A sum of squares for the ionic Hubbard model on a star with four arms

The operator cᵢσ removes an electron of spin σ, with nᵢσ = c†ᵢσcᵢσ and nᵢ = nᵢ↑ + nᵢ↓. Summing over both spins, over all sites and over the bonds 1–2, 1–3, 1–4, 1–5, H = −Σ t(c†ᵢσcⱼσ + h.c.) + Σ U nᵢ↑nᵢ↓ + Σ ε nᵢ. There are N particles. Enclose the lowest eigenvalue E₀ for
  (a) t = 2 on 1–4 and 1 elsewhere; U = −4; ε = −1 on site 1 and 0 elsewhere; N = 2
  (b) t = 1; U = −4; ε = 2 on site 1 and 0 elsewhere; N = 6

Bounds are rounded outwards (lower ones down, upper ones up). Unless stated otherwise, percentages come from the rounded numbers as printed.

(a) The aim is to write the energy as a constant plus squares A†A, whose means cannot be negative. H is unchanged by complex conjugation, ↑ ↔ ↓ and the site permutations (2 3 5) and (2 3). Average the ground state over the group that these generate, and write ≃ between operators that then have equal means. Then H ≃ −2n₁↑ − 12c†₁↑c₂↑ − 8c†₁↑c₄↑ − 4n₁↑n₁↓ − 12n₂↑n₂↓ − 4n₄↑n₄↓. Take
  A₁ = 2n₁↑ − 7c†₁↑c₃↑ (a G condition, as squares of one-body operators are called)
    A₁†A₁ = 4n₁↑ + 49n₃↑ − 49n₁↑n₃↑ − (14c†₁↑c₃↑ + h.c.) ≃ 4n₁↑ + 49n₂↑ − 28c†₁↑c₂↑ − 49n₁↑n₂↑
  A₂ = 5n₁↓ − 8c†₁↓c₄↓ + c†₄↑c₁↑ − 2n₁↑n₁↓
    A₂†A₂ = n₁↑ + 25n₁↓ + 64n₄↓ − 16n₁↑n₁↓ − n₁↑n₄↑ − 64n₁↓n₄↓ − (40c†₁↓c₄↓ − 16n₁↑c†₁↓c₄↓ − 5n₁↓c†₁↑c₄↑ + 8c†₁↑c†₁↓c₄↓c₄↑ + h.c.) ≃ 26n₁↑ + 64n₄↑ − 80c†₁↑c₄↑ − 16n₁↑n₁↓ − 65n₁↑n₄↑ + 42n₁↑c†₁↓c₄↓ − 16c†₁↑c†₁↓c₄↓c₄↑
  A₃ = 7c†₁↑c₁↓ + 3c†₄↑c₁↓ (a G condition)
    A₃†A₃ = 58n₁↓ − 49n₁↑n₁↓ − 9n₁↓n₄↑ − (21n₁↓c†₁↑c₄↑ + h.c.) ≃ 58n₁↑ − 49n₁↑n₁↓ − 9n₁↑n₄↓ − 42n₁↑c†₁↓c₄↓
  A₄ = c†₁↑c₄↓ − c†₄↑c₁↓ + 3c†₄↑c₄↓ (a G condition)
    A₄†A₄ = n₁↓ + 10n₄↓ − n₁↑n₄↓ − n₁↓n₄↑ − 9n₄↑n₄↓ − (3c†₁↓c₄↓ − 3n₄↑c†₁↓c₄↓ + 3n₄↓c†₁↑c₄↑ − c†₁↑c†₁↓c₄↓c₄↑ + h.c.) ≃ n₁↑ + 10n₄↑ − 6c†₁↑c₄↑ − 2n₁↑n₄↓ − 9n₄↑n₄↓ + 2c†₁↑c†₁↓c₄↓c₄↑
  A₅ = c†₁↑c₃↓ − c†₃↑c₁↓ + 7c†₃↑c₃↓ (a G condition)
    A₅†A₅ = n₁↓ + 50n₃↓ − n₁↑n₃↓ − n₁↓n₃↑ − 49n₃↑n₃↓ − (7c†₁↓c₃↓ − 7n₃↑c†₁↓c₃↓ + 7n₃↓c†₁↑c₃↑ − c†₁↑c†₁↓c₃↓c₃↑ + h.c.) ≃ n₁↑ + 50n₂↑ − 14c†₁↑c₂↑ − 2n₁↑n₂↓ − 49n₂↑n₂↓ + 2c†₁↑c†₁↓c₂↓c₂↑
  (Σn − 2) ≃ −2 + 2n₁↑ + 6n₂↑ + 2n₄↑, whose mean is 0
Let W = 14A₁†A₁ + 3A₂†A₂ + 3A₃†A₃ + 24A₄†A₄ + 12A₅†A₅ − 220(Σn − 2), and compare it with the energy term by term:
operator | coefficient in W | in 48H
c†₁↑c₂↑ | 14·(−28) + 12·(−14) = −560 | −576
c†₁↑c₄↑ | 3·(−80) + 24·(−6) = −384 | −384
n₁↑n₁↓ | 3·(−16) + 3·(−49) = −195 | −192
n₂↑n₂↓ | 12·(−49) = −588 | −576
n₄↑n₄↓ | 24·(−9) = −216 | −192
n₁↑ | 14·4 + 3·26 + 3·58 + 24 + 12 − 220·2 = −96 | −96
n₂↑ | 14·49 + 12·50 − 220·6 = −34 | 0
n₁↑n₂↑ | 14·(−49) = −686 | 0
n₁↑c†₁↓c₄↓ | 3·42 + 3·(−42) = 0 | 0
n₄↑ | 3·64 + 24·10 − 220·2 = −8 | 0
n₁↑n₄↑ | 3·(−65) = −195 | 0
c†₁↑c†₁↓c₄↓c₄↑ | 3·(−16) + 24·2 = 0 | 0
n₁↑n₄↓ | 3·(−9) + 24·(−2) = −75 | 0
n₁↑n₂↓ | 12·(−2) = −24 | 0
c†₁↑c†₁↓c₂↓c₂↑ | 12·2 = 24 | 0
1 | −220·(−2) = 440 | 0
So 48H ≃ W − 440 + 34n₂↑ + 8n₄↑ − 16c†₁↑c₂↑ + 3n₁↑n₁↓ + 686n₁↑n₂↑ + 24n₁↑n₂↓ + 195n₁↑n₄↑ + 75n₁↑n₄↓ + 12n₂↑n₂↓ + 24n₄↑n₄↓ − 24c†₁↑c†₁↓c₂↓c₂↑. As ⟨W⟩ ≥ 0 and products of n's have means in [0, 1] and the other terms in [−½, ½], E₀ ≥ (−440 − 8 − 12)/48 = −115/12 ≥ −9.5834.

For an upper bound, fill the orbital (4, 1, 1, 2, 1) with both spins. Then γᵢⱼ = ⟨c†ᵢcⱼ⟩ for one spin is the sum of vᵢvⱼ/|v|² over the orbitals v, so γ₁₁ = 16/23, γ₂₂ = γ₃₃ = γ₅₅ = 1/23, γ₄₄ = γ₁₂ = γ₁₃ = γ₁₅ = 4/23, γ₁₄ = 8/23. By Wick's theorem, ⟨nᵢnⱼ⟩ = γᵢᵢγⱼⱼ − γᵢⱼ², without the last term for opposite spins, so ⟨n₁↑n₁↓⟩ = 256/529, ⟨n₂↑n₂↓⟩ = ⟨n₃↑n₃↓⟩ = ⟨n₅↑n₅↓⟩ = 1/529, ⟨n₄↑n₄↓⟩ = 16/529. This gives −12·(4/23) − 8·(8/23) = −112/23 from the hopping, −4·(256/529) − 12·(1/529) − 4·(16/529) = −1100/529 from the interaction and −2·(16/23) = −32/23 from the site terms. So ⟨H⟩ = −4412/529 ≤ −8.3402.

Hence −9.5834 ≤ E₀ ≤ −8.3402, a gap of 26% of the energy that the trial state gains by hopping (4.870). Numerically (uncertified) E₀ ≈ −8.5930, so the lower bound has 80% of the slack. Of the unrounded lower bound's slack in the ground state, in shares rounded to add up, the squares in turn hold 12%, 2%, 20%, 2%, 2%, and the leftover terms 62%.

(b) H is unchanged by complex conjugation, ↑ ↔ ↓ and the site permutations (2 3 4 5) and (2 3). Average the ground state over the group that these generate, and write ≃ between operators that then have equal means. Then H ≃ 4n₁↑ − 16c†₁↑c₂↑ − 4n₁↑n₁↓ − 16n₂↑n₂↓. Take
  A₁ = 10c₁↑ − 2c₂↑ − 2c₃↑ − 2c₄↑ − 2c₅↑ − 3n₁↓c₁↑
    A₁†A₁ = 100n₁↑ + 4n₂↑ + 4n₃↑ + 4n₄↑ + 4n₅↑ − 51n₁↑n₁↓ − (20c†₁↑c₂↑ + 20c†₁↑c₃↑ + 20c†₁↑c₄↑ + 20c†₁↑c₅↑ − 4c†₂↑c₃↑ − 4c†₂↑c₄↑ − 4c†₂↑c₅↑ − 4c†₃↑c₄↑ − 4c†₃↑c₅↑ − 4c†₄↑c₅↑ − 6n₁↓c†₁↑c₂↑ − 6n₁↓c†₁↑c₃↑ − 6n₁↓c†₁↑c₄↑ − 6n₁↓c†₁↑c₅↑ + h.c.) ≃ 100n₁↑ + 16n₂↑ − 160c†₁↑c₂↑ + 48c†₂↑c₃↑ − 51n₁↑n₁↓ + 48n₁↑c†₁↓c₂↓
  A₂ = 2c†₁↑ + 2c†₂↑ + 2c†₃↑ + 2c†₄↑ + 2c†₅↑ + 3n₁↓c†₁↑
    A₂†A₂ = 20 − 4n₁↑ + 21n₁↓ − 4n₂↑ − 4n₃↑ − 4n₄↑ − 4n₅↑ − 21n₁↑n₁↓ − (4c†₁↑c₂↑ + 4c†₁↑c₃↑ + 4c†₁↑c₄↑ + 4c†₁↑c₅↑ + 4c†₂↑c₃↑ + 4c†₂↑c₄↑ + 4c†₂↑c₅↑ + 4c†₃↑c₄↑ + 4c†₃↑c₅↑ + 4c†₄↑c₅↑ + 6n₁↓c†₁↑c₂↑ + 6n₁↓c†₁↑c₃↑ + 6n₁↓c†₁↑c₄↑ + 6n₁↓c†₁↑c₅↑ + h.c.) ≃ 20 + 17n₁↑ − 16n₂↑ − 32c†₁↑c₂↑ − 48c†₂↑c₃↑ − 21n₁↑n₁↓ − 48n₁↑c†₁↓c₂↓
  A₃ = 2c†₁↑c₃↑ − 5c†₃↓c₁↓ (a G condition)
    A₃†A₃ = 25n₁↓ + 4n₃↑ − 4n₁↑n₃↑ − 25n₁↓n₃↓ − (10c†₁↑c†₁↓c₃↓c₃↑ + h.c.) ≃ 25n₁↑ + 4n₂↑ − 29n₁↑n₂↑ − 20c†₁↑c†₁↓c₂↓c₂↑
  A₄ = c†₁↑c₄↓ − c†₄↑c₁↓ + 8c†₄↑c₄↓ (a G condition)
    A₄†A₄ = n₁↓ + 65n₄↓ − n₁↑n₄↓ − n₁↓n₄↑ − 64n₄↑n₄↓ − (8c†₁↓c₄↓ − 8n₄↑c†₁↓c₄↓ + 8n₄↓c†₁↑c₄↑ − c†₁↑c†₁↓c₄↓c₄↑ + h.c.) ≃ n₁↑ + 65n₂↑ − 16c†₁↑c₂↑ − 2n₁↑n₂↓ − 64n₂↑n₂↓ + 2c†₁↑c†₁↓c₂↓c₂↑
  (Σn − 6) ≃ −6 + 2n₁↑ + 8n₂↑, whose mean is 0
Let W = 3A₁†A₁ + 3A₂†A₂ + A₃†A₃ + 12A₄†A₄ − 98(Σn − 6):
operator | in W | in 48H
c†₁↑c₂↑ | 3·(−160) + 3·(−32) + 12·(−16) = −768 | −768
n₁↑n₁↓ | 3·(−51) + 3·(−21) = −216 | −192
n₂↑n₂↓ | 12·(−64) = −768 | −768
n₁↑ | 3·100 + 3·17 + 25 + 12 − 98·2 = 192 | 192
n₂↑ | 3·16 + 3·(−16) + 4 + 12·65 − 98·8 = 0 | 0
c†₂↑c₃↑ | 3·48 + 3·(−48) = 0 | 0
n₁↑c†₁↓c₂↓ | 3·48 + 3·(−48) = 0 | 0
n₁↑n₂↑ | −29 | 0
c†₁↑c†₁↓c₂↓c₂↑ | −20 + 12·2 = 4 | 0
n₁↑n₂↓ | 12·(−2) = −24 | 0
1 | 3·20 − 98·(−6) = 648 | 0
So 48H ≃ W − 648 + 24n₁↑n₁↓ + 29n₁↑n₂↑ + 24n₁↑n₂↓ − 4c†₁↑c†₁↓c₂↓c₂↑. Thus E₀ ≥ (−648 − 2)/48 = −325/24 ≥ −13.5417.

For an upper bound, fill the orthogonal orbitals (0, 1, 0, 0, −1), (0, −1, 2, 0, −1) and (1, 2, 2, 0, 2) with both spins. Then γ₁₁ = 1/13, γ₂₂ = γ₃₃ = γ₅₅ = 38/39, γ₄₄ = γ₁₄ = 0, γ₁₂ = γ₁₃ = γ₁₅ = 2/13. By Wick's theorem, ⟨n₁↑n₁↓⟩ = 1/169, ⟨n₂↑n₂↓⟩ = ⟨n₃↑n₃↓⟩ = ⟨n₅↑n₅↓⟩ = 1444/1521, ⟨n₄↑n₄↓⟩ = 0. This gives −12·(2/13) = −24/13 from the hopping, −4·(1/169) − 12·(1444/1521) = −5788/507 from the interaction and 4·(1/13) = 4/13 from the site terms. So ⟨H⟩ = −6568/507 ≤ −12.9546.

Hence −13.5417 ≤ E₀ ≤ −12.9546, a gap of 32% of the energy that the trial state gains by hopping (1.846). Numerically E₀ ≈ −13.0953, so the lower bound has 76% of the slack. The squares hold 6%, 46%, 11%, 10%, and the leftover terms 27%.